A Delsarte–Yudin test of the axes through an eigenspace embedding of the point graph of a generalized quadrangle of order (4, 6) as a ground state of 1/r⁴ on ℝP⁸³

N = 125 undirected axes in ℝ⁸⁴ act as classical particles. Two at an angle θ have the distance r = sin θ. The energy E sums 1/r⁴ over all 7750 pairs, and E₀ is its minimum. The candidate is the axes through the vertices of the point graph of a generalized quadrangle of order (4, 6), which is distance-regular with intersection array {28, 24; 1, 7}, projected on the eigenspace 3 of its adjacency matrix and normalized.

Bounds are rounded outwards (lower ones down, upper ones up). Unlike other decimals, differences from a bound (also as percentages) use its printed value.

A vertex has 28, 96 others at graph distances 1, 2. The eigenvalue equation for the inner products t_i at distance i reads 28t₁ = 3, 1 + 3t₁ + 24t₂ = 3t₁, so they are 3/28, −1/24. Their squares sum to 125/84 over all vertices, which confirms the dimension 125/(125/84) = 84. For axes these inner products are squared.

With t = cos²θ, a pair has f(t) = 1/(1 − t)². The zonal polynomials of ℝP⁸³ are P₁ = (84t − 1)/83, P₂ = (7568t² − 516t + 3)/7055, P₃ = (48576t³ − 7920t² + 264t − 1)/40919, … Decimals are calculated from unrounded values, and then rounded.
t | partners n | f | P₁ | P₂ | P₃
1/576 | 96 | 331776/330625 | −41/3984 | 8821/29258496 | −1.3815×10⁻⁵
9/784 | 28 | 614656/600625 | −1/2324 | −0.00027302 | 2.5914×10⁻⁵
So E/N = ½ Σ n f = 62.494151. The candidate's structure factors S_k = 1 + Σ n P_k are S₁ = 0, S₂ = 1.0213, S₃ = 0.99940, so it's a 1-design. Any configuration's S_k are sums of squares, and for h = Σ c_k P_k,
2E/N = 125c₀ − h(1) + Σ n (f − h) + Σ_(k≥1) c_k S_k.
A bound needs h ≤ f and c₁, c₂, … ≥ 0.

Interpolating f at its own 1/576, 1/576, 9/784, 9/784 gives Newton coefficients 331776/330625, 2.0104529, 3.0607234, 4.1351161, and h = 1.0251525 + 2.2014444 P₁ + 3.4241171 P₂ + 3.4833007 P₃. It proves E₀/N ≥ 59.005, and misses the candidate by (c₂S₂ + c₃S₃)/2 ≈ 3.49.

With S₁ = 0 the 124 partners have the mean t = 41/10416, so Jensen's inequality suggests a tangent nearby. At t = 1/254, f = 64516/64009 and f′ = 2.0238093, so the tangent is h = 1.024046 + 1.9997163 P₁. The slack f − h = (64516/16194277)(t − 1/254)²(761 − 508t)/(1 − t)² is nonnegative on [0, 1). Hence E₀/N ≥ (125c₀ − h(1))/2 ≈ (125 × 1.024046 − 193548/64009)/2, and
62.49099 ≤ E₀/N ≤ 62.49416.

These bounds differ by 0.00317, which is 0.30% of the 1.07 saved over random positions. Of the slack, 22.4% comes from t = 1/576 and 77.6% from t = 9/784.